Projector identities for a valence-bond solid on an open chain of four sites

H is a sum over bonds i–j of polynomials in x = Sᵢ·Sⱼ (ħ = 1). Enclose its lowest eigenvalue E₀ for
  (a) spins 1/2, 3/2, 3/2, 1/2, with 4x on 1–2, 3–4; 16x² + 103x on 2–3
  (b) spins 1, 2, 2, 1, with x on 1–2, 3–4; x³ + 14x² + 64x on 2–3
  (c) spins 1/2, 3/2, 3/2, 1/2, with 4x on 1–2, 3–4; 16x² + 105x on 2–3

(a) On a bond of total spin S, x = [S(S+1) − sᵢ(sᵢ+1) − sⱼ(sⱼ+1)]/2, which gives each term's whole spectrum:
bonds | S | x | term
1–2, 3–4 | 1, 2 | −5/4, 3/4 | −5, 3
2–3 | 0, 1, 2, 3 | −15/4, −11/4, −3/4, 9/4 | −645/4, −649/4, −273/4, 1251/4
The least values give E₀ ≥ 2·(−5) − 649/4 = −689/4 = −172.25.

Following Affleck, Kennedy, Lieb and Tasaki, split each spin s into 2s spins ½, put m singlets on each bond, and symmetrize each site. A bond then has S ≤ sᵢ + sⱼ − m. Expanding this state in coherent states shows that its ⟨x⟩ is (sᵢ + 1)(sⱼ + 1) times the mean of Ωᵢ·Ωⱼ for unit vectors with the weight Π(1 − Ωᵢ·Ωⱼ)ᵐ. On a bond in no loop, that mean is −m/(m + 2). In the valence-bond state,
  1–2, 3–4: m = 1 and S ≤ 1, so x = −5/4 and the term is −5
  2–3: m = 2 and S ≤ 1, so (4x + 15)(4x + 11) = 16x² + 104x + 165 vanishes and the term is −165 − x, with ⟨x⟩ = (5/2)·(5/2)·(−1/2) = −25/8
This gives ⟨H⟩ = 2·(−5) − 1295/8 = −1375/8 = −171.875.

Hence −172.25 ≤ E₀ ≤ −171.875, a gap of 6.3% of the combined range of the leftover multiples of x (6). Numerically (uncertified) E₀ ≈ −171.8894, so the lower bound has 96% of the slack.

(b) The spectra are
bonds | S | x | term
1–2, 3–4 | 1, 2, 3 | −3, −1, 2 | −3, −1, 2
2–3 | 0, 1, 2, 3, 4 | −6, −5, −3, 0, 4 | −96, −95, −93, 0, 544
The least values give E₀ ≥ 2·(−3) − 96 = −102.

In the valence-bond state,
  1–2, 3–4: m = 2 and S ≤ 1, so x = −3 and the term is −3
  2–3: m = 2 and S ≤ 2, so (x + 6)(x + 5)(x + 3) = x³ + 14x² + 63x + 90 vanishes and the term is −90 + x, with ⟨x⟩ = 3·3·(−1/2) = −9/2
This gives ⟨H⟩ = 2·(−3) − 189/2 = −201/2 = −100.5.

Hence −102 ≤ E₀ ≤ −100.5, a gap of 15% of the combined range of the leftover multiples of x (10). Numerically E₀ ≈ −100.7958, so the lower bound has 80% of the slack.

(c) The spectra are
bonds | S | x | term
1–2, 3–4 | 1, 2 | −5/4, 3/4 | −5, 3
2–3 | 0, 1, 2, 3 | −15/4, −11/4, −3/4, 9/4 | −675/4, −671/4, −279/4, 1269/4
The least values give E₀ ≥ 2·(−5) − 675/4 = −715/4 = −178.75.

In the valence-bond state,
  1–2, 3–4: m = 1 and S ≤ 1, so x = −5/4 and the term is −5
  2–3: m = 2 and S ≤ 1, so (4x + 15)(4x + 11) = 16x² + 104x + 165 vanishes and the term is −165 + x, with ⟨x⟩ = (5/2)·(5/2)·(−1/2) = −25/8
This gives ⟨H⟩ = 2·(−5) − 1345/8 = −1425/8 = −178.125.

Hence −178.75 ≤ E₀ ≤ −178.125, a gap of 10% of the combined range of the leftover multiples of x (6). Numerically E₀ ≈ −178.1399, so the lower bound has 98% of the slack.